Consistent marginals for the spin-½ Heisenberg cross-coupled ladder with a field along z

Each cell n ∈ ℤ has spins aₙ and bₙ of length ½ (ħ = 1), and

H = Σₙ [aₙ·aₙ₊₁ + bₙ·bₙ₊₁ + 0.5 aₙ·bₙ − 0.5 (aₙ·bₙ₊₁ + bₙ·aₙ₊₁) − aᶻₙ − bᶻₙ].

Bound the ground-state energy per cell, e, by requiring a cluster's density matrix to look translation invariant.

Gaps and percentages come from the printed, rounded numbers, unless stated otherwise.

On the consecutive sites a₁, b₁, a₂, b₂, a₃ (written a₁…a₃), sharing each term equally among its copies gives

K = (1/2) (a₁·a₂ + a₂·a₃) + b₁·b₂ + (1/4) (a₁·b₁ + a₂·b₂) − (1/2) (a₁·b₂ + bᶻ₁ + bᶻ₂) − (1/4) (b₁·a₂ + b₂·a₃) − (1/3) (aᶻ₁ + aᶻ₂ + aᶻ₃),

whose translates add up to H. The lowest sectors of K begin at −1.268 for total Sᶻ = −½ (10 states), −1.614 for ½ (10) and −1.300 for 3/2 (5). So e ≥ −1.614 (bounds are verified and rounded outwards). Averaged over translations, the true state has the same reduced density matrix (marginal) on a₁b₁a₂ and a₂b₂a₃, and minimizing ⟨K⟩ under that condition raises the bound to −1.498. To see what matters, each row below requires one more operator to have the same mean on all its copies in the cluster. Each was picked for its gain and simplicity, from up to 13 tried at that step.

operator | copies' means in the previous optimal density matrix | e ≥ | part of the full gain so far | lost if only this row is dropped (from unrounded values)
aᶻₙ | 0.28, −0.16, 0.33 | −1.541 | 63% | 52%
aᶻₙbᶻₙaᶻₙ₊₁ | −0.006, −0.037 | −1.524 | 78% | under 0.1%
bᶻₙaᶻₙ₊₁ | 0.033, −0.024 | −1.511 | 89% | 7%
aˣₙbˣₙ + aʸₙbʸₙ | −0.207, −0.176 | −1.507 | 92% | 3%
bᶻₙ | 0.048, 0.019 | −1.507 | 92% | 7%
aˣₙbᶻₙaˣₙ₊₁ + aʸₙbᶻₙaʸₙ₊₁ | −0.006, −0.022 | −1.499 | 99% | 6%

The multipliers of these conditions add terms that cancel between translates. Rounded, they give the certificate

K′ = 0.5 a₁·a₂ + 0.5 a₂·a₃ + b₁·b₂ + 0.25 a₁·b₁ + 0.25 a₂·b₂ − 0.5 a₁·b₂ − 0.25 b₁·a₂ − 0.25 b₂·a₃ − 0.16 aᶻ₁ − 0.66 aᶻ₂ − 0.18 aᶻ₃ − 0.22 bᶻ₁ − 0.78 bᶻ₂ + 0.22 aᶻ₁bᶻ₁aᶻ₂ − 0.22 aᶻ₂bᶻ₂aᶻ₃ + 0.48 bᶻ₁aᶻ₂ − 0.48 bᶻ₂aᶻ₃ − 0.26 (aˣ₁bˣ₁ + aʸ₁bʸ₁) + 0.26 (aˣ₂bˣ₂ + aʸ₂bʸ₂) + aˣ₁bᶻ₁aˣ₂ + aʸ₁bᶻ₁aʸ₂ − (aˣ₂bᶻ₂aˣ₃ + aʸ₂bᶻ₂aʸ₃).

On ↑↑↑↑↓, ↑↑↑↓↑, ↑↑↓↑↑, ↑↓↑↑↑, ↓↑↑↑↑ the matrix is [[−0.275, −0.125, 0, 0, 0], [−0.125, 0.2, 0.255, 0.5, −0.25], [0, 0.255, −0.705, −0.125, 0.5], [0, 0.5, −0.125, −1.2, −0.005], [0, −0.25, 0.5, −0.005, −0.645]]. The lowest sectors of K′ begin at −1.497 for total Sᶻ = −½, −1.499 for ½ and −1.5023 for 3/2. So e ≥ −1.503. The last row's −1.499 uses the multipliers before rounding, and the full −1.498 uses all the conditions, in separate certificates.

Matrix-product states of bond dimension χ give e ≤ −1.171 (χ = 2), −1.269 (χ = 4), −1.280 (χ = 8) and −1.281 (χ = 16 to 32). The best product state found has −1.075, so the correlation energy is about 0.206. The table's three lower bounds impose no condition, equal means for the terms of H, and equal marginals. The gap from the third to −1.281 is given relative to the correlation energy.

best cluster tried of each length | states | no condition | terms of H | marginals | gap | time
a₁…b₂ | 16 | −1.675 | −1.675 | −1.675 | 191% | 0.03 s
a₁…a₃ | 32 | −1.614 | −1.529 | −1.498 | 105% | 0.04 s
a₁…b₃ | 64 | −1.459 | −1.393 | −1.381 | 49% | 0.05 s
a₁…a₄ | 128 | −1.450 | −1.364 | −1.342 | 30% | 0.1 s
b₁…a₅ | 256 | −1.429 | −1.353 | −1.331 | 24% | 0.3 s
a₁…a₅ | 512 | −1.399 | −1.328 | −1.31301 | 16% | 2 s

Hence −1.31301 ≤ e ≤ −1.281. The lower bound comes from the marginals on a₁…a₅, by a separate certificate that is not printed. On a₁…a₅, operators outside H close 32% of the gap left at −1.328.

uncertified mean (a selection) | optimum on 5 spins | on 9 | trial state
aₙ·aₙ₊₁ | −0.402 | −0.356 | −0.331
bₙ·bₙ₊₁ | −0.629 | −0.356 | −0.331
aₙ·bₙ | −0.208 | −0.277 | −0.272
aₙ·bₙ₊₁ | 0.181 | 0.221 | 0.222
bₙ·aₙ₊₁ | 0.181 | 0.222 | 0.222
aᶻₙ | 0.140 | 0.120 | 0.131
bᶻₙ | 0.042 | 0.120 | 0.131
aᶻₙbᶻₙaᶻₙ₊₁ | −0.007 | −0.020 | −0.019

The optimum has entropy 0.06 bits on a₁…a₃ but 1.71 on a₁b₁a₂, a drop that no translation-invariant state can have. On a₁…a₅ the drop is 0.59 bits.

With coefficient g on O = aᶻₙ + bᶻₙ, equal marginals within b₁…a₅ and freshly optimized trial states with χ ≤ 16 give:

g | e ≥ | e ≤ | product state | gap | ⟨O⟩ at the optimum | in the trial state
−0.25 | −1.251 | −1.175 | −0.887 | 26% | 0.000 | 0.014
−0.5 | −1.251 | −1.190 | −0.925 | 23% | 0.000 | 0.104
−1 | −1.331 | −1.281 | −1.075 | 24% | 0.255 | 0.262
−1.5 | −1.495 | −1.456 | −1.325 | 30% | 0.474 | 0.443
−2 | −1.756 | −1.729 | −1.675 | 50% | 0.646 | 0.658